The quadrupole moment Θ_xx of CH₂CHCHCHCHO from energy bounds alone

C₅H₆O is the planar all-trans zigzag CH₂–CH–CH–CH–CH–O, numbered 1 to 6 in that order. Its chain bonds lie in the yz plane at ±30° to +y, with the even atoms towards +z, and all its angles are 120°. It has C1–C2 = 1.35, C2–C3 = 1.46, C3–C4 = 1.36, C4–C5 = 1.47, C5–O6 = 1.22 and C–H = 1.09 Å. Ĥ is the Coulomb Hamiltonian of 6 π electrons (38 more are frozen) in 6 orbitals: π₁² π₂² π₃² of Hartree–Fock (RHF) in cc-pVDZ, and the 3 virtual π combinations closest to the STO-3G space. Its rounded integrals define a finite-basis problem, not the continuum one. Energies are in mEh, with totals counted from E(RHF) = −267.669 Eh. The Fock levels are π₁ −531 (46% on O6), π₂ −453 (32% on C2), π₃ −336, π₄ 145 (26% on C3), π₅ 286 (30% on C5) and π₆ 386. Percentages are uncertified weights of orbitals on atoms and, below, of vectors in excitations i → a of the RHF determinant (only the largest are listed).

ψ is the lowest of 175 ¹A′ states (in Cs), and A is the quadrupole moment Θ_xx, ½Σq(3x² − r²) over all charges q, about the centre of nuclear charge (in ea₀²). Operators are projected on these states. Enclose ⟨A⟩ in ψ from the concavity of the lowest energy of Ĥ + λA, using a sharp floor under the second level and these trial states, found anew at each λ in fixed orbitals: Ritz vectors in the Hartree–Fock determinant's Krylov spaces. Bounds are rounded outwards. Widths are taken from the printed bounds; other table entries, intermediate steps and diagnostics use unrounded values.

As exceptions, the worked example's bounds on ⟨A⟩, its δ, each λ* and ratios quoted in the text come from the printed numbers. The Ritz bound U is rounded up, and Temple's L down.

Shell by shell, RHF gives −40.223 (nuclei and frozen electrons) + 2×8.660 (π₁) + 2×5.419 (π₂) + 2×5.886 (π₃) ≈ −0.29. A's spectrum lies between A₋ = −31.7 and A₊ = 30.4. With ψ as a trial state, the lowest ¹A′ level of Ĥ + λ(A + 0.3) obeys E₀(λ) ≤ E₀(0) + λ(⟨A⟩ + 0.3). So ⟨A⟩ is enclosed by a Ritz bound U ≥ E₀(0) and Temple's L = E − σ²/(β − E) ≤ E₀(±λ), where E and σ are a trial state's mean energy and spread. β is the second level (at λ = 0, 21% π₃² → π₄²) rounded down, and is proved by an untimed Cholesky factorization after lifting the lowest state. λ is in mEh per ea₀².

Krylov 4 (4 functions) has U = −78.29. At λ = 5, L = −83.578 − 25.398²/(230 + 83.578) ≈ −85.64, so ⟨A⟩ ≥ −0.3 + (−85.64 + 78.29)/5 ≈ −1.8. At λ = −5, L = −79.460 − 25.898²/(228 + 79.460) ≈ −81.65, so ⟨A⟩ ≤ −0.3 + (−78.29 + 81.65)/5 ≈ 0.4.
λ | E | σ | β | L | ⟨A⟩
−20 | −122.68 | 44.7 | 135 | −130.45 | ≤ 2.4
−10 | −87.17 | 28.6 | 212 | −89.91 | ≤ 0.9
−5 | −79.46 | 25.9 | 228 | −81.65 | ≤ 0.4
−2 | −77.98 | 25.2 | 232 | −80.04 | ≤ 0.6
−1 | −78.01 | 25.1 | 233 | −80.05 | ≤ 1.5
0 | −78.30 | 25.1 | 234 | −80.31 | –
1 | −78.84 | 25.0 | 234 | −80.85 | ≥ −2.9
2 | −79.64 | 25.0 | 233 | −81.65 | ≥ −2.0
5 | −83.58 | 25.4 | 230 | −85.64 | ≥ −1.8
10 | −95.22 | 27.4 | 219 | −97.62 | ≥ −2.3
20 | −137.41 | 40.0 | 164 | −142.73 | ≥ −3.6

Summed over excited states, the uncertified curvature −E₀″(0) is χ = 2×7.06²/457 (45% π₃ → π₅) + 2×2.61²/583 (32% π₁ → π₅) + … ≈ 0.259. If the uncertainty δ = U − L(0) = 2.02 and χ stayed constant, ±λ would give a width of 2δ/λ + χλ, which is least, 2.0, at λ* = √(4.04/0.259) ≈ 3.9. Of the actual 2.2, rounding aside, about 61% comes from curvature, 27% from the errors of L and the rest from the error of U.

For each trial space, trying round λ in a range set by λ*, the excitation gap and A's spread, and with the width in units of 0.423, the distance from RHF's −0.293 to the uncertified true −0.716:
trial | dimension | ms each | δ | λ* | best λ tried | lower | upper | width
RHF | 1 | <0.1 | 260 | 45 | 20, −10 | −31 | A₊ | 150
Krylov 2 | 2 | 0.6 | 31 | 15 | ±10 | −6 | 5 | 26
Krylov 4 | 4 | 1 | 2.0 | 3.9 | ±5 | −1.8 | 0.4 | 5.2
Krylov 6 | 6 | 1 | 0.15 | 1.1 | ±1 | −1.00 | −0.43 | 1.3
Krylov 8 | 8 | 2 | 0.012 | 0.30 | ±0.2 | −0.81 | −0.62 | 0.45
Krylov 12 | 12 | 2 | 4.8×10⁻⁵ | 0.019 | ±0.02 | −0.7212 | −0.7111 | 0.024

From Krylov 4 to Krylov 12, δ shrinks 42000-fold and the width 220-fold. The RHF value, −0.29298, is first excluded by Krylov 6, and Krylov 12 proves that correlation in this space lowers ⟨A⟩ by 0.4181 to 0.4283 ea₀². ⟨A⟩ is negative, as Krylov 6 is the first to prove. Of the uncertified shift, −0.423, changes of occupation (chiefly π₁ −0.058, π₂ −0.061, π₃ −0.095, π₄ +0.106 and π₅ +0.064) supply 0.056. The other −0.479 is off-diagonal, A_pq times the density matrix, with its largest terms from π₃–π₅ (2×4.23×(−0.0223) ≈ −0.19), π₃–π₄ (2×1.49×0.0485 ≈ 0.14) and π₂–π₄ (2×3.85×(−0.0152) ≈ −0.12).

Varying C5–O6, with new orbitals, Krylov 12 gives:
C5–O6 | RHF value | β − U | δ | λ | lower | upper
1.10 Å | −0.9 | 324 | 4.8×10⁻⁵ | ±0.02 | −1.0654 | −1.0560
1.22 Å | −0.29 | 313 | 4.8×10⁻⁵ | ±0.02 | −0.7212 | −0.7111
1.30 Å | 0.1 | 293 | 9.4×10⁻⁵ | ±0.02 | −0.582 | −0.566
1.50 Å | 1.11 | 238 | 0.00083 | ±0.05 | −0.538 | −0.484

So ⟨A⟩ rises at each step from 1.10 Å to 1.50 Å.